Bottom of the lowest band, from local energies, in a simple cubic lattice with space group Pm3̄n

A particle in the infinite continuum has H = −∇² + V, where

V = −0.8 C₁ + C₂ + 0.5 C₃
C₁ = cos 2x + cos 2y + cos 2z
C₂ = cos 2x cos y − cos 2x cos z + cyclic
C₃ = cos(2x + 2y) + cos(2x − 2y) + cyclic

Lengths are in units of a/2π and energies of (2πħ/a)²/2m, for a cube of side a. Reciprocal vectors G = (h, j, l) have integer entries, and |G|² = h² + j² + l². Bound the least energy E₀, which is measured from V's mean. “+ cyclic” adds the two images, under x → y → z → x, of all the terms before it in its sum.

Bounds and percentage ranges are rounded outwards (lower limits down, upper ones up). Percentages come from the printed numbers.

Term by term V ≥ −(0.8×3 + 1×6 + 0.5×6) = −11.4, and subdividing the cell proves V ≥ v = −5.81. To improve on E₀ ≥ −5.81, write H = (∇ + ∇S)†·(∇ + ∇S) + ε, with S real and periodic. Here ε = V + ∇²S − |∇S|² is the local energy of exp(−S). The first term is nonnegative and annihilates exp(−S), so min ε ≤ E₀ ≤ max ε (Barta).

Build S from C₁, C₂ and C₃. Each symmetrized wave C below has −∇²C = tC, so its coefficient in ∇Cᵢ·∇Cⱼ is that in CᵢCⱼ times (tᵢ + tⱼ − t)/2.

wave | t | size at most
C₁ | 4 | 3
C₂ | 5 | 6
C₃ | 8 | 6
C₄ = cos(x + y) + cos(x − y) + cyclic | 2 | 6
C₅ = cos 2x cos y cos z + cyclic | 6 | 3
C₆ = cos 3x cos y + cos 3x cos z + cyclic | 10 | 6
C₇ = cos 2x cos 2y cos 2z | 12 | 1
C₈ = cos 3x cos 2y − cos 3x cos 2z + cyclic | 13 | 6
C₉ = cos 3x cos 2y cos z + cos 3x cos y cos 2z + cyclic | 14 | 6
C₁₀ = cos 4x + cos 4y + cos 4z | 16 | 3
C₁₁ = cos 4x cos y − cos 4x cos z + cyclic | 17 | 6
C₁₂ = cos 4x cos y cos z + cyclic | 18 | 3
C₁₃ = cos(3x + 3y) + cos(3x − 3y) + cyclic | 18 | 6
C₁₄ = cos 4x cos 2y + cos 4x cos 2z + cyclic | 20 | 6
C₁₅ = cos 4x cos 2y cos z − cos 4x cos y cos 2z + cyclic | 21 | 6
C₁₆ = cos 4x cos 2y cos 2z + cyclic | 24 | 3
C₁₇ = cos 4x cos 3y − cos 4x cos 3z + cyclic | 25 | 6
C₁₈ = cos(4x + 4y) + cos(4x − 4y) + cyclic | 32 | 6

C₁² = 3/2 + C₃ + (1/2) C₁₀, so |∇C₁|² = 6 − 2 C₁₀
C₁C₂ = (1/2) C₂ − (1/2) C₈ + (1/2) C₁₁, so ∇C₁·∇C₂ = C₂ + C₈ − 2 C₁₁
C₁C₃ = 2 C₁ + 6 C₇ + C₁₄, so ∇C₁·∇C₃ = 8 C₁ − 4 C₁₄
C₂² = 3/2 − (3/4) C₄ + (1/2) C₁ + 2 C₅ − (1/2) C₃ − (1/2) C₆ − 3 C₇ + C₉ + (1/2) C₁₀ − C₁₂ − (1/4) C₁₃ + (1/4) C₁₄, so |∇C₂|² = 15/2 − 3 C₄ + (3/2) C₁ + 4 C₅ − (1/2) C₃ + 3 C₇ − 2 C₉ − (3/2) C₁₀ + 4 C₁₂ + C₁₃ − (5/4) C₁₄
C₂C₃ = −C₂ + (1/2) C₁₁ − C₁₅ + (1/2) C₁₇, so ∇C₂·∇C₃ = −4 C₂ − C₁₁ + 4 C₁₅ − 3 C₁₇
C₃² = 3 + 2 C₃ + 2 C₁₀ + 4 C₁₆ + (1/2) C₁₈, so |∇C₃|² = 24 + 8 C₃ − 16 C₁₆ − 4 C₁₈

For S = s₁C₁ + s₂C₂ + s₃C₃, ε has mean −6 s₁² − 7.5 s₂² − 24 s₃², and its terms include C₁ times −0.8 − 4 s₁ − 16 s₁s₃ − 1.5 s₂², C₂ times 1 − 5 s₂ − 2 s₁s₂ + 8 s₂s₃ and C₃ times 0.5 − 8 s₃ + 0.5 s₂² − 8 s₃².

The coefficients −0.2, 0.2 and 0.0625 would make ∇²S cancel V. Tuned for a term-by-term estimate, S = −0.16 C₁ + 0.1 C₂ + 0.059 C₃ gives
ε = −0.312144 − 0.02396 C₁ + 0.5792 C₂ + 0.005152 C₃ + 0.03 C₄ − 0.04 C₅ − 0.03 C₇ + 0.032 C₈ + 0.02 C₉ + 0.0662 C₁₀ − 0.0522 C₁₁ − 0.04 C₁₂ − 0.01 C₁₃ − 0.06302 C₁₄ − 0.0472 C₁₅ + 0.055696 C₁₆ + 0.0354 C₁₇ + 0.013924 C₁₈.
The waves add up to at most 6.0362 in size, so E₀ ≥ −6.349, which is no better than v.

Tuned for the true minimum, S = −0.14 C₁ + 0.18 C₂ + 0.055 C₃ gives
ε = −0.4332 − 0.1654 C₁ + 0.2296 C₂ + 0.052 C₃ + 0.0972 C₄ − 0.1296 C₅ − 0.0972 C₇ + 0.0504 C₈ + 0.0648 C₉ + 0.0878 C₁₀ − 0.081 C₁₁ − 0.1296 C₁₂ − 0.0324 C₁₃ − 0.0211 C₁₄ − 0.0792 C₁₅ + 0.0484 C₁₆ + 0.0594 C₁₇ + 0.0121 C₁₈.
Subdivision proves −1.563 ≤ ε ≤ 1.09 everywhere.

Since min ε is concave in S, it can be maximized numerically, and then proved by subdivision. The listed waves join S in order of their terms' sizes in the last ε above. The shortfall is measured from the upper end of −0.733 ≤ E₀ ≤ −0.732, which Ritz's method and a Schur complement give in 674 fully symmetric functions (the ground state is positive, so it has that symmetry).

waves in S | rounded coefficients of C₁, C₂, C₃ | E₀ ≥ | relative shortfall | time
C₁, C₂ and C₃ | −0.14, 0.17, 0.054 | −1.553 | 112% | 0.7 s
+ C₄, C₁₁ | −0.15, 0.18, 0.044 | −1.269 | 73% | 0.5 s
+ C₅, C₉, C₁₅ | −0.13, 0.19, 0.052 | −1.073 | 47% | 0.6 s
+ C₈, C₁₀, C₁₂, C₁₃, C₁₇ | −0.14, 0.21, 0.053 | −0.899 | 23% | 0.6 s
+ C₆, C₇, C₁₄, C₁₆, C₁₈ | −0.14, 0.22, 0.054 | −0.860 | 17% | 0.7 s

Add one wave to C₁, C₂ and C₃ and optimize again, for six of the 15 others. C₄ with a rounded coefficient of 0.081 gives E₀ ≥ −1.389 (removing 20% of the shortfall), C₅ with −0.092 gives −1.318 (29%), C₉ with 0.022 gives −1.321 (28%), C₁₁ with −0.0092 gives −1.470 (10%), C₁₂ with −0.016 gives −1.341 (26%) and C₁₅ with −0.0099 gives −1.452 (12%).

Second-order perturbation theory gives −0.8²×(3/2)/4 − 1²×(3/2)/5 − 0.5²×3/8 ≈ −0.6338, which is provably too high, by 13% to 14% of |E₀|.